Ising model on the breathing pyrochlore lattice, with J₁, J₂, J₃, W and h

The infinite breathing pyrochlore lattice has sites (0,0,0), (2,2,0), (2,0,2), (0,2,2), repeated with periods (5,5,0), (5,0,5) and (0,5,5), with metric R² = x² + y² + z². Each site has a spin σ = ±1, and H = Σ J σᵢσⱼ + Σ W σᵢσⱼσₖ − Σ h σᵢ, counting each pair once, with couplings labelled by symmetry class. W acts on every image of the equilateral triangle (−3,0,−3), (−3,−3,0), (0,0,0) (1 per site).

class | R² | example | pairs per site
1 | 8 | (0,0,0) to (2,2,0) | 3/2
2 | 18 | (−3,−3,0) to (0,0,0) | 3/2
3 | 38 | (0,0,0) to (5,−3,2) | 6

Bound the ground-state energy per site, E₀, for (J₁, J₂, J₃, W, h) = (−5, 2, 1, −1, 13), (4, 3, −1, −1, 9) and (4, −1, 1, −1, 10).

With spatial averages M = ⟨σ⟩, C = ⟨σᵢσⱼ⟩ and T = ⟨σᵢσⱼσₖ⟩, the energy per site is E = (3/2)J₁C₁ + (3/2)J₂C₂ + 6J₃C₃ + WT − hM. An inequality that holds in every state of a small cluster can be averaged over all the cluster's symmetry images. That makes it a linear constraint on these moments in any configuration, periodic or not. Below, a, b, c, … are the values on a cluster's sites, in order, and brackets give the classes of their pairs. Each step adds a constraint that the last optimum violates, and minimizes E again. The steps were picked from a wider search, with the final certificate known.

For (−5, 2, 1, −1, 13), E = −13M − (15/2)C₁ + 3C₂ + 6C₃ − T. Term by term, E ≥ −61/2 at the moments (M, C₁, C₂, C₃, T) = (1, 1, −1, −1, 1).
On the pair a (0,0,0), b (5,−3,2) [in class 3], L₁ = ⟨(1−a)(1−b)⟩ = 1 − 2M + C₃ ≥ 0. It was −2 at the last optimum; now linear programming gives E ≥ −37/2 at (1, 1, −1, 1, 1).
On (−3,−3,0), (0,0,0) [in class 2], L₂ = ⟨(1−a)(1−b)⟩ = 1 − 2M + C₂ ≥ 0. It was −2; now E ≥ −35/2 at (0, 1, −1, −1, 1).
On the equilateral triangle a (−5,2,−3), b (0,0,0), c (−3,5,2) [all pairs in class 3], ⟨(a+b+c)²⟩ = 3 + 6C₃ ≥ 1, as the sum is odd, so L₃ = 1 + 3C₃ ≥ 0. It was −2; now E ≥ −95/6 at (1/3, 1, −1/3, −1/3, 1).
On (−3,0,−3), (−3,−3,0), (0,0,0) [all pairs in class 2; abc in T], L₄ = ⟨(1−a)(1−b)(1−c)⟩ = 1 − 3M + 3C₂ − T ≥ 0. It was −2; now E ≥ −83/6 at (1/3, 1, −1/3, −1/3, −1).
On the regular tetrahedron a (0,−3,−3), b (−3,0,−3), c (−3,−3,0), d (0,0,0) [all pairs in class 2], ⟨(a+b+c+d−1)²⟩ = 5 − 8M + 12C₂ ≥ 1, so L₅ = 1 − 2M + 3C₂ ≥ 0. It was −2/3, but (1/3, 1, −1/9, −1/3, −1/3) still reaches −83/6.
On (−3,−3,0), (0,0,0), (2,0,2) [bc in class 1; ab in 2; ac in 3], (a−b+c)² ≥ 1 gives L₆ = 1 − C₁ − C₂ + C₃ ≥ 0. It was −2/9; now E ≥ −27/2 at (1/2, 1, 0, 0, −1/2).
The certificate is E + 27/2 = (9/2)L₁ + L₄ + (1/2)L₅ + (3/2)L₆ + 6(1 − C₁), in which no term is negative. From above, a search of periodic cells suggests σ = −1 only at (0,0,0), (2,2,0), (2,0,2), (0,2,2), with periods (10,0,0), (0,10,0), (0,0,10) (16-site cell). Per cell 0 of 24, 12 of 24 and 48 of 96 pairs are antiparallel, which matches the optimum, so E₀ = −27/2.
Relative to the ordering energy (a uniformly random configuration’s energy minus this one’s), 27/2, the gap went 126%, 37%, 30%, 17%, 2.5%, 2.5%, 0, and dropping one constraint reopens it to 11% (L₄), 2.5% (L₅) or 2.5% (L₆). Dropping just L₁ costs nothing. For general couplings the multipliers are (3W + 3h − 3J₂ − 12J₃)/4 on L₁, −W on L₄, (3J₂ + 12J₃ + 3W − h)/4 on L₅, (3J₂ + 36J₃ − 3W − 3h)/4 on L₆ and (3W + 3h − 6J₁ − 3J₂ − 36J₃)/4 on (1 − C₁). Varying J₃ alone, the proof holds for 5/6 ≤ J₃ ≤ 5/3. Below 5/6 the structure is beaten by σ = +1 everywhere, with moments (1, 1, 1, 1, 1).

For (4, 3, −1, −1, 9), E = −9M + 6C₁ + (9/2)C₂ − 6C₃ − T. With L₁ to L₆, E ≥ −35/2 at (1, −1, 1, 1, 1).
On (0,0,0), (2,2,0) [in class 1], L₇ = ⟨(1−a)(1−b)⟩ = 1 − 2M + C₁ ≥ 0. It was −2; now E ≥ −27/2 at (0, −1, −1/3, 1, 0).
On (0,0,0), (2,2,0), (5,−3,2) [ab in 1; ac, bc in 3], (a+b−c)² ≥ 1 gives L₈ = 1 + C₁ − 2C₃ ≥ 0. It was −2; now E ≥ −15/2 at (0, −1, −1/3, 0, 0).
On the regular tetrahedron a (0,0,0), b (2,2,0), c (2,0,2), d (0,2,2) [all pairs in class 1], ⟨(a+b+c+d−1)²⟩ = 5 − 8M + 12C₁ ≥ 1, so L₉ = 1 − 2M + 3C₁ ≥ 0. It was −2; now E ≥ −7 at (1/2, 0, 0, 1/2, −1/2).
The certificate is E + 7 = (3/2)L₂ + L₄ + (3/4)L₇ + 3L₈ + (3/4)L₉. Take σ = −1 only at (5,2,−3), (0,0,0), (−3,5,2), (2,−3,5), with periods (10,0,0), (0,10,0), (0,0,10) (16-site cell). Per cell 12 of 24, 12 of 24 and 24 of 96 pairs are antiparallel, which matches the optimum, so E₀ = −7.
Relative to the ordering energy, 7, the gap went 150%, 93%, 7.1%, 0, and dropping one constraint reopens it to 21% (L₄), 4.3% (L₇), 43% (L₈) or 7.1% (L₉). Dropping just L₂ costs nothing. As M = 1/2 − (3/4)L₇ + (1/4)L₉, any configuration within ε of E₀ has 1/2 − ε ≤ M ≤ 1/2 + (1/3)ε.

For (4, −1, 1, −1, 10), E = −10M + 6C₁ − (3/2)C₂ + 6C₃ − T. With L₁ to L₉, E ≥ −49/6 at (1/3, −1/9, 7/9, −1/3, 1).
On (−3,0,−3), (−3,−3,0), (0,0,0), add these lines, whose means follow the arrows:
  a + b + c → 3M
  −(ab + ac + bc) → −3C₂
  −3abc → −3T
Over 2³ states the least sum is −3, so L₁₀ = 1 + M − C₂ − T ≥ 0. It was −4/9; now E ≥ −139/18 at (1/3, −1/9, 7/9, −1/3, 5/9).
On a (5,2,−3), b (0,0,0), c (5,5,0), d (2,0,2), e (0,2,2), add:
  −(a + c) − 2(b + d + e) → −8M
  2(bd + be + de) → 6C₁
  −2ac → −2C₂
  2(ab + ce) + ad + cd → 6C₃
Over 2⁵ states the least sum is −6, so L₁₁ = 3 − 4M + 3C₁ − C₂ + 3C₃ ≥ 0. It was −4/9; now E ≥ −15/2 at (1/3, −1/9, 1/3, −1/3, 1).
On a (0,−3,−3), b (−5,2,−3), c (0,0,0), d (2,2,0), e (2,0,2), f (−3,5,2), add:
  −(a + b) − 2(c + d + e + f) → −10M
  cd + ce + de → 3C₁
  ad + ae + bc + bf + cf + df → 6C₃
  ef − ab → 0, in a further class 4′, with R² = 50
Over 2⁶ states the least sum is −5, so L₁₂ = 5 − 10M + 3C₁ + 6C₃ ≥ 0. It was −2/3; now E ≥ −7 at (1/2, 0, 1, 0, 1/2).
The certificate is E + 7 = (3/4)L₉ + L₁₀ + (1/2)L₁₁ + (3/4)L₁₂. Take σ = −1 only at (0,−3,−3), (−3,0,−3), (−3,−3,0), (0,0,0), with periods (10,0,0), (0,10,0), (0,0,10) (16-site cell). Per cell 12 of 24, 0 of 24 and 48 of 96 pairs are antiparallel, which matches the optimum, so E₀ = −7.
Relative to the ordering energy, 7, the gap went 17%, 10%, 7.1%, 0, and dropping one constraint reopens it to 7.1% (L₉), 7.1% (L₁₀), 2.4% (L₁₁) or 7.1% (L₁₂). The simpler choice of σ = −1 only where 3x + z ≡ 0, 3, 6, 7, 13 mod 15 (12-site cell) has moments (1/6, −2/9, 2/9, −1/3, 1/2), so the certificate's nonzero terms are L₁₀ = 4/9, L₁₁ = 4/9 and L₁₂ = 2/3, and it lies 4/9 + (1/2)·(4/9) + (3/4)·(2/3) = 7/6 above the lower bound.

The searches whose results were kept took 1 s.